Order of two Bloch levels at k = (1/2, 0, 1/2) in a rhombohedral lattice with space group R3̄m

A particle in the infinite continuum has H = −∇² + V, with

V = −0.4 C₁
C₁ = cos(x + z) + cos(y − z) + cos(x − y − z)

The coordinates are the phases bᵢ·r of the conventional cell's reciprocal basis, so ∇² = ∂x² + ∂x∂y + ∂y² + 0.75∂z², with energies in units of ħ²b₁²/2m. Reciprocal vectors G = (h, j, l) have integer entries with j + l − h divisible by 3, and |G|² = h² + hj + j² + 0.75l².

At Bloch vector k = (1/2, 0, 1/2), sector A is even under (x, y, z) → (x, x − y, z), and odd under (−x, −x + y, −z). Sector B is even under (−x, −y, −z) and (−x, −x + y, −z). Bound their lowest levels, E_A and E_B, and Δ = E_B − E_A.

Bounds are rounded outwards (lower ones down, upper ones up). Percentages, and bounds on Δ for this V, come from the printed numbers.

Term by term, V ≥ v = −(0.4×3) = −1.2.

Sector A has symmetrized waves of kinetic energy 0.4375, 1.9375, 2.4375, …, of which eight are needed.

function | kinetic energy t | mean square
f₁ = sin(x/2 + z/2) | 0.4375 | 1/2
f₂ = sin(3x/2 − y − z/2) + sin(x/2 + y − z/2) | 1.9375 | 1
f₃ = cos(x/2 − y) sin(3z/2) | 2.4375 | 1/4
f₄ = sin(3x/2 − 2y + z/2) − sin(x/2 − 2y − z/2) | 3.4375 | 1
f₅ = sin(3x/2 + 3z/2) | 3.9375 | 1/2
f₆ = sin(3x/2 − 3z/2) | 3.9375 | 1/2
f₇ = sin(5x/2 − y + z/2) + sin(3x/2 + y + z/2) | 4.9375 | 1
f₈ = sin(5x/2 − 2y − 3z/2) + sin(x/2 + 2y − 3z/2) | 6.9375 | 1

C₁f₁ = −(1/2) f₁ + (1/2) f₂ + f₃ + (1/2) f₅
Vf₁ = 0.2 f₁ − 0.2 f₂ − 0.4 f₃ − 0.2 f₅
C₁f₂ = f₁ − f₃ + (1/2) f₄ + f₆ + (1/2) f₇ + (1/2) f₈
Vf₂ = −0.4 f₁ + 0.4 f₃ − 0.2 f₄ − 0.4 f₆ − 0.2 f₇ − 0.2 f₈

So f₁ has energy θ = 0.4375 + 0.2 = 0.6375, and squared couplings (after normalization) w₂ = 0.2²×2 = 0.08, w₃ = 0.4²/2 = 0.08 and w₅ = 0.2² = 0.04. Orthogonal to f₁ and f₂, H ≥ t + v ≥ 2.4375 − 1.2 = 1.2375. So E = 0.481 is a lower bound if the Schur complement of H − E on f₁ and f₂ is nonnegative. Each other function lowers that by at most the product of its couplings over t + v − E, which leaves 1/2 × [[a, b], [b, c]], with
a = 0.1565 − 0.08/0.7565 − 0.04/2.2565 ≥ 0.033
c = 2.913 − 0.08/0.7565 − 0.08/1.7565 − 0.16/2.2565 − 0.08/3.2565 − 0.08/5.2565 ≥ 2.651
|b| = |−0.4 + 0.08/0.7565| ≤ 0.2943
As a > 0 and ac ≥ b², E_A ≥ 0.481. From above, f₁ + u f₂ has energy (0.6375 − 0.8 u + 3.875 u²)/(1 + 2 u²), and u = 0.15 gives E_A ≤ 0.579.

Sector B starts at t = 0.4375, 1.9375, 2.4375, …, of which eight are needed.

function | t | mean square
g₁ = cos(x/2 + z/2) | 0.4375 | 1/2
g₂ = cos(3x/2 − y − z/2) + cos(x/2 + y − z/2) | 1.9375 | 1
g₃ = cos(x/2 − y) cos(3z/2) | 2.4375 | 1/4
g₄ = cos(3x/2 − 2y + z/2) + cos(x/2 − 2y − z/2) | 3.4375 | 1
g₅ = cos(3x/2 + 3z/2) | 3.9375 | 1/2
g₆ = cos(3x/2 − 3z/2) | 3.9375 | 1/2
g₇ = cos(5x/2 − y + z/2) + cos(3x/2 + y + z/2) | 4.9375 | 1
g₈ = cos(5x/2 − 2y − 3z/2) + cos(x/2 + 2y − 3z/2) | 6.9375 | 1

C₁g₁ = (1/2) g₁ + (1/2) g₂ + g₃ + (1/2) g₅
Vg₁ = −0.2 g₁ − 0.2 g₂ − 0.4 g₃ − 0.2 g₅
C₁g₂ = g₁ + g₃ + (1/2) g₄ + g₆ + (1/2) g₇ + (1/2) g₈
Vg₂ = −0.4 g₁ − 0.4 g₃ − 0.2 g₄ − 0.4 g₆ − 0.2 g₇ − 0.2 g₈

Here θ = 0.4375 − 0.2 = 0.2375, and w₂ = 0.2²×2 = 0.08, w₃ = 0.4²/2 = 0.08 and w₅ = 0.2² = 0.04. Keeping g₁ and g₂, with E = 0.089 below 2.4375 − 1.2:
a = 0.1485 − 0.08/1.1485 − 0.04/2.6485 ≥ 0.0637
c = 3.697 − 0.08/1.1485 − 0.08/2.1485 − 0.16/2.6485 − 0.08/3.6485 − 0.08/5.6485 ≥ 3.4936
|b| = |−0.4 − 0.08/1.1485| ≤ 0.4697
As a > 0 and ac ≥ b², E_B ≥ 0.089. From above, g₁ + u g₂ has energy (0.2375 − 0.8 u + 3.875 u²)/(1 + 2 u²), and u = 0.11 gives E_B ≤ 0.192.

So far −0.49 ≤ Δ ≤ −0.289, which already puts B lower. Now let P project on a sector's n functions of least kinetic energy, listed above or not. Ritz's upper bound ignores the rest. Schur's lower bound keeps the couplings to them, but lowers V to −1.2 among them. Aronszajn's lowers W = V + 1.2 ≥ 0 to WP(PWP)⁻¹PW, and also bounds the second level, which Temple's inequality needs.

sector | n | Ritz (upper) | Schur | Aronszajn | Temple | (upper − best lower)/splitting | time
A | 1 | 0.64 | 0.33 | 0.37 | −0.12 | 68% | 5 ms
A | 3 | 0.549 | 0.526 | 0.527 | 0.507 | 5.5% | 5 ms
A | 8 | 0.53432 | 0.53351 | 0.53353 | 0.53113 | 0.20% | 5 ms
A | 18 | 0.533682 | 0.533664 | 0.533664 | 0.533557 | 0.0045% | 5 ms
A | 43 | 0.53366642 | 0.53366640 | 0.53366640 | 0.53366634 | 5.0×10⁻⁶% | 8 ms
B | 1 | 0.24 | 0.04 | 0.06 | −0.09 | 45% | 5 ms
B | 3 | 0.150 | 0.130 | 0.131 | 0.118 | 4.8% | 4 ms
B | 8 | 0.13641 | 0.13569 | 0.13571 | 0.13406 | 0.18% | 5 ms
B | 18 | 0.135815 | 0.135801 | 0.135801 | 0.135736 | 0.0035% | 5 ms
B | 43 | 0.13580236 | 0.13580234 | 0.13580234 | 0.13580231 | 5.0×10⁻⁶% | 8 ms

Hence −0.39786408 ≤ Δ ≤ −0.39786404, and B is lower. Among all the levels at this k (uncertified), E_A is band 2 and E_B is band 1.

First-order perturbation theory gives Δ = −0.4. Second order gives 0.6375 − 0.08/1.5 − 0.08/2 − 0.04/3.5 ≈ 0.53274 for A, which is provably too low, by about 0.23% of |Δ|. For B it gives 0.2375 − 0.08/1.5 − 0.08/2 − 0.04/3.5 ≈ 0.13274, which is provably too low, by about 0.77% of |Δ|.

With λV in place of V, second order predicts Δ ≈ −0.4 λ.

λ | predicted | certified Δ
−1 | 0.400 | [0.397, 0.398]
0.25 | −0.100 | [−0.1000, −0.0999]
0.5 | −0.200 | [−0.200, −0.199]
1 | −0.400 | [−0.398, −0.397]
2 | −0.800 | [−0.784, −0.783]
4 | −1.60 | [−1.49, −1.48]